An SU(N) antiferromagnet on the complete bipartite graph of 2 + 3 sites

Each site has one of N colours A, B, …, and Pᵢⱼ swaps two sites. Enclose the lowest eigenvalue E₀ of
  (a) H = 3P₁₃ + 2P₁₄ + P₁₅ + 3P₂₃ + P₂₄ + 2P₂₅, with N = 3
  (b) H = 4P₁₃ + 2P₁₄ + 4P₁₅ + P₂₃ + 2P₂₄ + P₂₅, with N = 3

Bounds are rounded outwards (lower ones down, upper ones up). Percentages come from the rounded numbers as printed.

(a) Each swap is ±1, so E₀ ≥ −12. A group of sites is classified by Young diagrams of at most N rows, written by their row lengths. The sum of the swaps of a new site with the group equals the content of the new box, its column minus its row (Jucys and Murphy). Too few colours forbid the lowest contents. The swaps of two new sites with a group add up to their two contents minus their own swap, which must be 1 if their boxes share a row and −1 if they share a column. Split H into the left sides of
  P₁₃ + P₁₄ + P₂₃ + P₂₄ ≥ −2: adding 1 and 2 to {3, 4} gives at least 1 − 2 − 1 from (1, 1), −1 + 0 − 1 from (2)
  2(P₁₃ + P₁₅ + P₂₃ + P₂₅) ≥ −4: adding 1 and 2 to {3, 5} gives at least 1 − 2 − 1 from (1, 1), −1 + 0 − 1 from (2)
  P₁₄ − P₁₅ ≥ −2
The shared terms add up: 1 + 1 = 2 for P₁₄; −1 + 2 = 1 for P₁₅; 1 + 2 = 3 for P₁₃, P₂₃. So E₀ ≥ −8.

For an upper bound, take the antisymmetric states of colours AB on sites 1 and 4; ABC on sites 2, 3 and 5. A swap is −1 within a group, and between groups its mean is the chance that the two colours agree. So ⟨H⟩ = 3·(1/3) + 2·(−1) + 1/3 + 3·(−1) + 1/3 + 2·(−1) = −16/3 ≤ −5.3333.

Hence −8 ≤ E₀ ≤ −5.3333, a gap of 29% of the trial energy's depth below the spectrum's mean (at 4). Numerically (uncertified) E₀ ≈ −6.7378, so the upper bound has 53% of the slack.

(b) Each swap is ±1, so E₀ ≥ −14. Split H into the left sides of
  P₁₃ + P₁₄ + P₁₅ ≥ −2: site 1's box has content at least 1 − N = −2
  P₁₃ + P₁₄ + P₁₅ + P₂₃ + P₂₄ + P₂₅ ≥ −3: adding 1 and 2 to {3, 4, 5} gives at least 1 + 2 − 1 from (1, 1, 1), 0 − 2 − 1 from (2, 1), −1 + 0 − 1 from (3)
  2P₁₃ + 2P₁₅ + P₂₄ ≥ −5
Here 2 + 1 + 1 = 4 for P₁₃, P₁₅; 1 + 1 = 2 for P₂₄, P₁₄. So E₀ ≥ −10.

For an upper bound, take the antisymmetric states of colours ABC on sites 1, 3 and 5; AB on sites 2 and 4. So ⟨H⟩ = 4·(−1) + 2·(1/3) + 4·(−1) + 1/3 + 2·(−1) + 1/3 = −26/3 ≤ −8.6666.

Hence −10 ≤ E₀ ≤ −8.6666, a gap of 10% of the trial energy's depth below the spectrum's mean (at 14/3). Numerically E₀ ≈ −9.1261, so the lower bound has 66% of the slack.